Weighted clusters for the spin-1/2 ring-exchange model on the kisrhombille lattice, J = (1, 1, 1), K = 0.1

Spins 1/2 sit on the infinite kisrhombille lattice (the dual of the tiling 4.6.12). Its 2D cell has six sites (A, B1, B2, C1 to C3), and B1(−1,0) is B1 shifted by (−1,0) cells. Each cell's 18 bonds form three symmetry classes:
class 1, J₁ = 1: A–B1, A–B1(−1,0), A–B1(−1,1), A–B2, A–B2(0,1), A–B2(−1,1) (making a connected net)
class 2, J₂ = 1: B1–C1, B1–C2, B1–C3(1,0), B2–C1, B2–C2(0,−1), B2–C3 (making a connected net)
class 3, J₃ = 1: A–C1, A–C1(−1,1), A–C2, A–C2(−1,0), A–C3, A–C3(0,1) (making a connected net)
H = Σ J Sᵢ·Sⱼ + K Σ R counts each bond once, with K = 0.1 and ħ = 1. Each cell has a term R on the rings A–B1(−1,1)–A(0,1)–B2(0,1), A–B1–A(1,−1)–B2 and A–B1–A(1,0)–B2(0,1). It is the cyclic permutation of the four spins plus its inverse. Bound the ground-state energy per site, e.

Bounds are rounded outwards (lower ones down, upper ones up). Unless stated otherwise, gaps and percentages come from the printed numbers.

Let c₁, c₂, c₃ be the means of ⟨S·S⟩ over each class and r that of ⟨R⟩ over the rings. Then e = c₁ + c₂ + c₃ + 0.05 r. One bond has S·S = −3/4, 1/4 at total spin 0, 1, with levels −0.75, 0.25. R lies between −2 and 2. Term by term, e ≥ −3 × 0.75 − (1/2) × 0.2 = −2.3500.

Any state bounds e from above. These repeat a unit along the given cell vectors, perhaps with commuting or disjoint gates on top, so that interval arithmetic can evaluate them on the infinite lattice.
optimized unit | repeated by | e ≤
six unentangled spins | (1,0) (0,1) | −0.3697
two 12-site clusters | (2,−4) (1,0) | −0.4794
one 16-site and two 1-site clusters joined by three 4-site and one 3-site gate | (1,1) (1,−2) | −0.5131

For Anderson's cluster bound, spread one cell's total couplings, 6 for c₁, 6 for c₂, 6 for c₃ and 0.3 for r, over the matching terms in a cluster, to make an operator W. Averaged over its symmetry copies, ⟨W⟩ = 6e in the ground state, so e ≥ λ/6 for its lowest eigenvalue λ. The weights can be tuned, and other terms added with weights that cancel over equivalent places, since neither changes that average. These are six of 49 clusters tried with tuned weights, each the best trade-off of bound and simplicity in its size range, except V, picked as a weaker contrast:
I, a class-1 bond with four of its 14 neighbours and one further site: A, B1, C1, C2, A(1,0), A(1,−1), B2(1,0)
II, a class-1 hexagon with three of its 28 neighbours: A, B1, A(1,0), B1(0,1), A(0,1), B1(−1,1), B2(0,1), C1(0,1), C3(0,1)
III, B1 with its six neighbours and four further sites: B1, C3(1,0), A, C1, C2, A(1,0), A(1,−1), B2, B2(0,1), C3, C3(0,1)
IV, a class-1 bond with eleven of its 14 neighbours: A, B1, C3(1,0), C1, C2, A(1,0), A(1,−1), B2, B2(0,1), C3, C3(0,1), B1(−1,0), B1(−1,1)
V, B1 with its six neighbours and six further sites: B1, C1, C2, C3(1,0), A, A(1,0), A(1,−1), B2, B2(1,0), B2(0,1), B2(1,1), B2(1,−1), B2(−1,1)
VI, a class-1 bond with eleven of its 14 neighbours and one further site: A, B1, C3(1,0), C1, C2, A(1,0), A(1,−1), B2(1,0), B2, B2(0,1), C3, C3(0,1), B1(−1,0), B1(−1,1)

The table has certified lower bounds on e, with the number of free weights in brackets. The gap is from a row's best bound to the best trial state's energy, relative to 0.5256, that state's depth below the infinite-temperature energy 0.0125.
cluster | sites | bonds by class | equal weights | tuned weights | added pair terms | added four-site terms | gap | seconds
I | 7 | 5+2+4 | −0.9782 | −0.7592 (3) | −0.7572 (4) | −0.7475 (10) | 45% | 0.1
II | 9 | 9+4+4 | −0.7742 | −0.7017 (7) | −0.6961 (12) | −0.6846 (98) | 33% | 1
III | 11 | 7+7+8 | −0.7351 | −0.6547 (9) | −0.6476 (16) | −0.6291 (156) | 22% | 14
IV | 13 | 9+9+8 | −0.7443 | −0.6301 (11) | −0.6218 (25) | not run | 21% | 4
V | 13 | 12+6+6 | −0.7212 | −0.6794 (3) | −0.6743 (4) | −0.6730 (8) | 30% | 2
VI | 14 | 11+10+8 | −0.7057 | −0.6271 (14) | −0.6170 (33) | not run | 20% | 7
On VI, tuned weights close 41% of the gap from −0.7057 and added pair terms 5.2%. The 11 sites of III beat the 13 of V by 0.0439.

Number the sites of VI from 1 to 14. Each row's terms share its weight evenly.
for | terms | equal weight | mean in a ground state of that W | tuned weight
c₁ | 1–2 | 6/11 | −0.002 | 1.48
c₁ | 1–9, 1–10 | 12/11 | −0.171 | 1.9
c₁ | 1–13, 1–14 | 12/11 | −0.142 | 1.76
c₁ | 2–6, 2–7 | 12/11 | −0.050 | 1.16
c₁ | 6–8, 7–8 | 12/11 | −0.312 | −0.03
c₁ | 6–10, 7–9 | 12/11 | −0.204 | −0.27
c₂ | 2–3 | 0.6 | −0.326 | 1.03
c₂ | 2–4, 2–5 | 1.2 | −0.283 | 2.54
c₂ | 3–8 | 0.6 | −0.006 | 0.09
c₂ | 4–9, 5–10 | 1.2 | −0.029 | 0.84
c₂ | 9–11, 10–12 | 1.2 | −0.430 | 0.63
c₂ | 11–13, 12–14 | 1.2 | −0.514 | 0.87
c₃ | 1–4, 1–5 | 1.5 | −0.327 | 2.68
c₃ | 1–11, 1–12 | 1.5 | 0.014 | 2.56
c₃ | 3–6, 3–7 | 1.5 | −0.296 | 0.43
c₃ | 4–7, 5–6 | 1.5 | −0.295 | 0.33
r | 1–2–6–10, 1–2–7–9 | 0.2 | −0.503 | 0.26
r | 7–2–6–8 | 0.1 | −1.115 | 0.04
Equal weights let c₂ be −0.514 on 11–13 but −0.006 on the equivalent 3–8. Tuning gives these two terms the weights 0.44 and 0.090, and both means become −0.281 in a mixture of the tuned W's lowest states. For total Sᶻ = 0, 1, 2, 3, 4, W's lowest levels are −3.7633, −3.7623, −3.7246, −3.6700, −3.5872, and no other sector goes below the least of them. With these rounded weights, interval Cholesky factorization proves W ≥ −3.7633, so e ≥ −0.6273. The table's −0.6271 comes from a separate certificate, with the weights tuned to seven decimals.

That optimum still tells apart operators that the lattice makes equivalent. Added terms equalize the sets (a), (b) and (c) in turn, each the best of up to four tried, using eight of the 19 further free weights.
set | added terms | mean just before its turn | weight
(a) | S·S on 1–3 | −0.028 | 0.308
(a) | S·S on 4–6, 5–7 | −0.109 | −0.019
(a) | S·S on 6–12, 7–11 | −0.183 | −0.289
(b) | S·S on 2–11, 2–12 | −0.055 | 0.24
(b) | S·S on 3–9, 3–10 | −0.118 | −0.169
(b) | S·S on 4–8, 5–8 | −0.133 | −0.266
(b) | S·S on 4–10, 5–9 | −0.087 | −0.041
(b) | S·S on 4–13, 5–14 | −0.056 | 0.236
(c) | S·S on 2–8 | 0.125 | −0.391
(c) | S·S on 2–9, 2–10 | 0.153 | 0.06
(c) | S·S on 9–13, 10–14 | 0.195 | 0.331
The 18 earlier weights are now 1.843, 1.801, 1.73, 1.156, −0.166, −0.364, 1.029, 2.8, 0.049, 0.819, 0.56, 0.743, 2.678, 2.504, 0.278, 0.54, 0.243, 0.057. With this rounding, W ≥ −3.7097, so e ≥ −0.6183, a gain of 0.009. With unrounded weights, the three steps bring 48.4%, 23.5% and 28.1% of the gain. The table's −0.6170 comes from a separate certificate, with all 33 free weights tuned to seven decimals.

The best lower bound is the table's entry for VI with added pair terms, whose certificate isn't printed. So −0.6170 ≤ e ≤ −0.5131, which is 0.1434 to 0.2473 below the unentangled state's −0.3697. Diagonalizing 18 sites with periods (1,1) (1,−2) gives an uncertified −0.5559.
uncertified mean | optimum of cluster VI | best trial state | difference × coefficient in e
c₁ | −0.1194 | −0.1161 | 0.0033
c₂ | −0.2743 | −0.2562 | 0.0181
c₃ | −0.1909 | −0.1338 | 0.0571
r | −0.6481 | −0.1385 | 0.0255
The last column adds up to 0.1040, which differs from cluster VI's gap of 0.1039 owing to rounding.

Retuning cluster IV, without added terms, at other values of K gives these bounds, beside its uncertified means:
K | e ≥ | c₁ | c₂ | c₃ | r
−0.5 | −0.9519 | 0.20 | −0.36 | −0.33 | 1.87
−0.3 | −0.7670 | 0.19 | −0.36 | −0.33 | 1.83
−0.1 | −0.6017 | −0.02 | −0.32 | −0.25 | 0.18
0.3 | −0.7229 | −0.16 | −0.24 | −0.15 | −1.18
0.5 | −0.8538 | −0.17 | −0.20 | −0.13 | −1.40
0.9 | −1.1558 | −0.17 | −0.15 | −0.12 | −1.61
Used as a trial state at another K, the original ground state has energy e + (0.5 r)(K − 0.1), which can't be below that row's bound. Since e ≤ −0.5131, K = 0.9 gives r ≥ (−1.1558 + 0.5131)/0.4 ≥ −1.607 and K = −0.1 gives r ≤ (−0.6017 + 0.5131)/(−0.1) ≤ 0.886.